Boundary terms in a cluster bound for the Hubbard model on the Tasaki square lattice at n = 1

Spin-½ electrons move on an infinite two-dimensional lattice with sites A, B and C in each cell. Each cell's bonds, with the far end's cell offset in brackets, are of two types:
  α (base): A–A(1,0), A–A(0,1), with t = 1
  β (teeth): A–B, A–C, B–A(1,0), C–A(0,1), with t = 1.4
Coordination numbers are 8 for A, and 2 for B and C.

  H = −Σ_bonds t T_ij + Σ_sites U d_i,

with T_ij = Σ_σ (c†_iσ c_jσ + h.c.), n_i = n_i↑ + n_i↓ and d_i = n_i↑ n_i↓. Here U = 10. There is n = 1 electron per site, and e is the ground-state energy per site.

Take the cluster A00 B00 C00 A01 A10, with sites numbered 1 to 5 in that order. Sites are named by position, so B10 is site B of cell (1,0). Which equalities between the means of equivalent operators raise its lower bound on e most, starting from equal weights?

Bounds are rounded outwards (lower ones down, upper ones up). Gaps and percentages come from the printed numbers.

Averaging a ground state over the lattice's symmetries keeps its energy and gives equivalent terms equal means. The equivalent sites are B ~ C. So if a cluster operator h has the same total coefficient, for each type of term, as one cell of H − μ Σ n_i, then 3e − 3μ = ⟨h⟩, which is at least the lowest level λ of h over all sectors of particle number and Sᶻ. Each bound has its own best μ, and a cluster's means refer to a mixture of the lowest states of h with the right density. The cluster has the bonds α 14 15, β 12 13 25 34. Equal weights give
  h = −(T_14 + T_15) − 1.4(T_12 + T_13 + T_25 + T_34) + (10/3)(d_1 + d_4 + d_5) + 10(d_2 + d_3) − μ[(1/3)(n_1 + n_4 + n_5) + (n_2 + n_3)],
and e ≥ −1.0654 at μ ≈ 6.09. The largest sector has 100 states. Some of the means that should agree are (uncertified)
  T_12 0.892, T_25 0.853;
  n_1 0.897, n_4 0.995.

Upper bounds come from trial states. Uncorrelated sites, filled at random so as to minimize just the on-site terms, have energy 0. A Hartree–Fock state (local spins up to 0.46, a net spin of 0.17 per site) gives e ≤ −0.5179. Separate strips holding 5/6 of the bonds, in matrix-product states of bond dimension 120, give e ≤ −0.5624. A gap is the distance from a lower bound to −0.5624, relative to the energy 0.5624 gained over the uncorrelated sites.

If operators F and G are equivalent in the lattice, a multiple of F − G may be added to h, and the best one forces ⟨F⟩ = ⟨G⟩. Below, operators are averaged over the permutations generated by (2 3)(4 5). We write S_i for the spin at i, X_ij = Σ_σ (c†_iσ c_jσ + h.c.) n_i,−σ and S_ij = ½ c†_i σ c_j + h.c. (σ being the Pauli matrices). For the five types of operator whose means disagree most, among simple ones on up to three orbitals, imposing just the most violated relation gives
  n_4 T_13 − n_1 T_25, with mean 0.164: e ≥ −1.0617;
  n_2 n_5 − n_1 n_2, with mean 0.100: e ≥ −1.0601;
  n_4 − n_1, with mean 0.098: e ≥ −1.0593;
  X_41 − X_14, with mean 0.072: e ≥ −1.0604;
  n_1 S_2·S_5 − n_4 S_1·S_3, with mean 0.063: e ≥ −1.0628.
Each step below makes such trials and keeps the best, reoptimizing all coefficients. An arrow is a translation, and ~ another symmetry.
step | F | G | their sites | ⟨F⟩, ⟨G⟩ before | both after | lower bound | its rise as a share of the starting gap
1 | n_4 | n_1 | A01 → A00 | 0.995, 0.897 | 0.984 | −1.0593 | 1.2%
2 | n_2 d_1 | n_2 d_5 | B00 A00 ~ B00 A10 | 0.073, 0.030 | 0.067 | −1.0281 | 6.2%
3 | X_41 | X_14 | A01 A00 ~ A00 A01 | 0.273, 0.231 | 0.176 | −1.0249 | 0.6%
4 | X_25 | X_21 | B00 A10 ~ B00 A00 | 0.537, 0.460 | 0.483 | −1.0225 | 0.5%
5 | S_2·S_5 | S_1·S_2 | B00 A10 ~ A00 B00 | −0.244, −0.293 | −0.276 | −1.0183 | 0.8%
6 | d_4 S_1·S_3 | d_1 S_2·S_5 | A01 A00 C00 ~ A00 B00 A10 | 0.002, −0.008 | −0.006 | −1.0158 | 0.5%
7 | d_1 T_25 | d_4 T_13 | A00 B00 A10 ~ A01 A00 C00 | 0.044, 0.039 | 0.044 | −1.0156 | 0.04%
8 | n_4 d_1 | n_1 d_4 | A01 A00 ~ A00 A01 | 0.066, 0.063 | 0.064 | −1.0152 | 0.1%
9 | S_4·S_13 | S_1·S_25 | A01 A00 C00 ~ A00 B00 A10 | −0.084, −0.089 | −0.088 | −1.0150 | 0.04%

At step 2 the largest mismatch, 0.075 between Y_25 and Y_12 (with Y_ij = Σ_σ (c†_iσ c_jσ + h.c.)(n_i,−σ − n_j,−σ)²), would have gained 0.0007, against 0.0312 for the one kept. Steps 2, 3, 4, 5, 6, 7, 8 and 9 bring in operators that h did not contain. Rounded to three decimals, the final certificate, at μ = 6.471, adds to h
  1.859(n_4 − n_1) + 2.983(n_2 d_1 − n_2 d_5) − 0.044(X_41 − X_14) + 0.579(X_25 − X_21) + 0.511(S_2·S_5 − S_1·S_2) + 0.689(d_4 S_1·S_3 − d_1 S_2·S_5) + 0.486(d_1 T_25 − d_4 T_13) + 0.852(n_4 d_1 − n_1 d_4) + 0.235(S_4·S_13 − S_1·S_25).
With 0, 1, 2, … electrons the lowest levels are about 0.00, −8.11, −15.41, −20.18, −22.458, −22.458, −22.458, −21.92, −20.55, −16.75, −8.83. The proved minimum gives e ≥ [−22.4582 + 6.471 × 3]/3 ≥ −1.0151. A separate certificate, not shown, has less rounded coefficients, and its own minimum over all particle numbers gives −1.0150.

Optimizing the weights of H's terms imposes 3 relations and gives −1.0304. Whole families, with P_ij = c†_i↑ c†_i↓ c_j↓ c_j↑ + h.c. and R_kij = c†_k↑ c†_k↓ (c_i↓ c_j↑ + c_j↓ c_i↑) + h.c., add to that:
family | more relations | lower bound | share of that gap closed
+ X_ij | 3 | −1.0186 | 2.5%
+ n_i d_j | 3 | −1.0201 | 2.2%
+ S_i·S_j | 1 | −1.0219 | 1.8%
+ n_i n_j | 1 | −1.0236 | 1.5%
+ n_k S_i·S_j | 1 | −1.0245 | 1.3%
+ d_i d_j | 1 | −1.0266 | 0.8%
+ P_ij | 1 | −1.0266 | 0.8%
+ d_k S_i·S_j | 1 | −1.0279 | 0.5%
+ S_k·S_ij | 1 | −1.0298 | 0.1%
+ Y_ij | 1 | −1.0299 | 0.1%
+ R_kij | 1 | −1.0299 | 0.1%
+ n_k T_ij | 1 | −1.0301 | 0.1%
+ the families on up to two orbitals together | 11 | −1.0148 | 3.3%
+ the families on up to three orbitals together | 17 | −1.0141 | 3.5%
The first eight families' largest mismatches at the optimized weights are X_41 0.264 against X_14 0.239; n_1 d_2 0.050 against n_4 d_3 0.043; S_2·S_5 −0.240 against S_1·S_2 −0.302; n_1 n_2 0.911 against n_2 n_5 0.898; n_1 S_2·S_5 −0.197 against n_4 S_1·S_3 −0.251; d_1 d_2 0.002 against d_2 d_5 0.0001; P_25 0.068 against P_12 0.059; d_4 S_1·S_3 0.001 against d_1 S_2·S_5 −0.005.
The family d_k T_ij, with one relation, gains next to nothing alone and has no row. The last row took 0.1 s from a warm start, and the nine chosen relations reach 98% of its gain over their starting point.

The gap 0.4517 of the best bound splits among the terms of H by the difference of their uncertified means:
term | coefficient per site | mean in the bound | in the best trial state | part of the gap
d_i on A | 10/3 | 0.0976 | 0.0771 | −0.068
d_i on B and C | 20/3 | 0.0920 | 0.0363 | −0.371
T_ij on α bonds | −2/3 | 0.6183 | 0.1145 | 0.336
T_ij on β bonds | −28/15 | 0.8253 | 0.5279 | 0.555

Result: −1.0141 ≤ e ≤ −0.5624, a gap of 80%. The lower bound comes from adding the families on up to three orbitals together, by a separate certificate that is not shown. The best mean-field energy found, −0.5179, is too high by 0.0445 to 0.4962.